Weighted cluster bounds for the two-orbital Hubbard model on the anisotropic triangular lattice at n = 2

Spin-½ electrons move on an infinite two-dimensional lattice. Each site i also has a second orbital, labelled i′. The bond vectors, in the lattice basis, are of two types:
  α (sides): (1,0), (0,1), with t = 1, t′ = 0.5
  β (one diagonal): (1,1), with t = 0.5, t′ = 0.25
Each site has six bonds.

  H = Σ_bonds [−t T_ij − t′ T_i′j′] + Σ_sites [U d_i + U₂ d_i′ + U′ n_i n_i′],

with T_ij = Σ_σ (c†_iσ c_jσ + h.c.), n_i = n_i↑ + n_i↓ and d_i = n_i↑ n_i↓. Here U = 2, U₂ = 2 and U′ = 2. There are n = 2 electrons per site, and e is the ground-state energy per site. How well do clusters of 2 to 4 sites bound e from below?

Bounds are rounded outwards (lower ones down, upper ones up), and levels are rounded down unless marked “about”. Unless stated otherwise, gaps and percentages come from the printed numbers.

Single bonds. Sharing each site's terms equally among its bonds writes H − μ Σ (n_i + n_i′), with μ = 2, as a sum of two-site operators h.
  α, 2 per cell: h = −T_12 − 0.5 T_1′2′ + (1/3)(d_1 + d_1′ + d_2 + d_2′) + (1/3)(n_1 n_1′ + n_2 n_2′) − (1/3)(n_1 + n_1′ + n_2 + n_2′). With N = 0 to 8 electrons the lowest levels are 0, −4/3, −0.5 − (1/6)√145 ≥ −2.5070, −3.0230, −3.3801, −2.6897, 1/6 − (1/6)√145 ≥ −1.8403, −1/3 and 4/3.
  β, 1 per cell: h = −0.5 T_12 − 0.25 T_1′2′ + (1/3)(d_1 + d_1′ + d_2 + d_2′) + (1/3)(n_1 n_1′ + n_2 n_2′) − (1/3)(n_1 + n_1′ + n_2 + n_2′). The levels are 0, −5/6, −0.5 − (1/6)√37 ≥ −1.5138, −1.7915, −1.9115, −1.4582, 1/6 − (1/6)√37 ≥ −0.8472, 1/6 and 4/3.
A cell has ⟨Σ (n_i + n_i′)⟩ = 2, so e ≥ 2 × (−3.3801) − 1.9115 + 2 × 2 = −4.6717.

Upper bounds come from trial states. Uncorrelated sites, filled at random so as to minimize just the on-site terms, have energy 2. A Hartree–Fock state in a doubled cell (local spins up to 0.29 per orbital, hardly any net spin) gives e ≤ 0.3686. Separate strips holding 11/15 of the bonds, in matrix-product states of bond dimension 50, give e ≤ 0.8939. A gap is the distance from a lower bound to 0.3686, relative to the energy 2 − 0.3686 = 1.6314 gained over the uncorrelated sites.

Anderson's clusters. Averaging a ground state over the lattice's symmetries keeps its energy and gives equivalent terms equal means. So if a cluster operator h has the same total coefficient, for each type of term, as one cell of H − μ Σ (n_i + n_i′), then e − 2μ = ⟨h⟩, which is at least the lowest level λ of h over all sectors of particle number and Sᶻ. Each bound has its own best μ, and a cluster's means refer to a mixture of the lowest states of h with the right density. The table gives the lower bound on e when each total is shared equally, and when the shares are optimized. Sites are named by position, so 10 is the site at (1,0).
row | sites | shape | bonds | largest sector | equal weights | optimized | gap | seconds
(a) | 00 01 11 | triangle | 2α 1β | 400 | −1.8290 | −1.6187 | 122% | 0.5
(b) | 00 01 10 11 | two triangles | 4α 1β | 4900 | −0.9042 | −0.7980 | 72% | 4

Number the sites as listed, from 1. Row (a) has bonds α 12 23, β 13. Its optimized weights, at μ = 4.28, round to
  h = −2(T_12 + T_23)/2 − (T_1′2′ + T_2′3′)/2 − 0.5 T_13 − 0.25 T_1′3′ + 0.75(d_1 + d_3)/2 + 1.25 d_2 + 0.28(d_1′ + d_3′)/2 + 1.72 d_2′ + 0.48(n_1 n_1′ + n_3 n_3′)/2 + 1.52 n_2 n_2′ − 1.77(n_1 + n_3)/2 − 2.51 n_2 − 1.1(n_1′ + n_3′)/2 − 3.18 n_2′.
With 0, 1, 2, … electrons the lowest levels are about 0.00, −3.47, −6.44, −8.51, −10.00, −10.172, −10.179, −10.174, −10.01, −9.70, −9.28, −7.57, −5.12. The proved minimum gives e ≥ −10.1789 + 4.28 × 2 = −1.6189. A separate certificate, not shown, has less rounded coefficients, and its own minimum over all particle numbers gives −1.6187.

Row (b) has bonds α 12 13 24 34, β 14. In its certificate, at μ = 3.74, h is the sum over rows of the coefficient times the average of the operators.
operators | equal share | mean at equal shares (uncertified) | optimized coefficient, rounded
d_i, total 2:
  d_1, d_4 | 1/2 | 0.09 | 1.93
  d_2, d_3 | 1/2 | 0.44 | 0.07
d_i′, total 2:
  d_1′, d_4′ | 1/2 | 0.26 | 0.99
  d_2′, d_3′ | 1/2 | 0.06 | 1.01
n_i n_i′, total 2:
  n_1 n_1′, n_4 n_4′ | 1/2 | 0.72 | 1.34
  n_2 n_2′, n_3 n_3′ | 1/2 | 1.01 | 0.66
n_i, total −3.74:
  n_1, n_4 | 1/2 | 0.64 | −2.89
  n_2, n_3 | 1/2 | 1.36 | −0.85
n_i′, total −3.74:
  n_1′, n_4′ | 1/2 | 1.20 | −2.23
  n_2′, n_3′ | 1/2 | 0.80 | −1.51
The terms that leave no choice add −2(T_12 + T_13 + T_24 + T_34)/4 − (T_1′2′ + T_1′3′ + T_2′4′ + T_3′4′)/4 − 0.5 T_14 − 0.25 T_1′4′.
The levels are about 0.00, −2.44, −4.63, −5.94, −7.15, −7.73, −8.09, −8.279, −8.280, −8.277, −8.237, −7.85, −7.33, −6.66, −5.64, −4.32, −2.96. The proved minimum gives e ≥ −8.2797 + 3.74 × 2 = −0.7997. A separate certificate with less rounded coefficients gives −0.7980. Equal weights let ⟨n_2⟩ exceed ⟨n_1⟩ by 0.72, and the optimum brings both to about 0.69.

Reweighting (b) gains 0.1062, or 8.3% of its gap at equal weights. By the unrounded bounds of separate runs, reweighting only n_i with n_i′ gives 74% of that gain, only n_i n_i′ gives 40% and only d_i with d_i′ gives 23%. Reweighting all but n_i with n_i′ gives 56%, all but n_i n_i′ gives 94% and all but d_i with d_i′ gives 76%.

The gap 1.1666 of (b) splits among the terms of H by the difference of their uncertified means:
term | coefficient per site | mean in the bound | in the best trial state | part of the gap
T_ij on α bonds | −2 | 0.90505 | 0.76939 | 0.2713
T_i′j′ on α bonds | −1 | 0.86792 | 0.67357 | 0.1944
T_ij on β bonds | −0.5 | 1.32175 | 0.42964 | 0.4461
T_i′j′ on β bonds | −0.25 | 0.15200 | 0.13261 | 0.0048
d_i | 2 | 0.09177 | 0.21001 | 0.2365
d_i′ | 2 | 0.36807 | 0.21141 | −0.3133
n_i n_i′ | 2 | 0.82963 | 0.99303 | 0.3268

Result: −0.7980 ≤ e ≤ 0.3686, a gap of 72%. The lower bound comes from the separate certificate for row (b).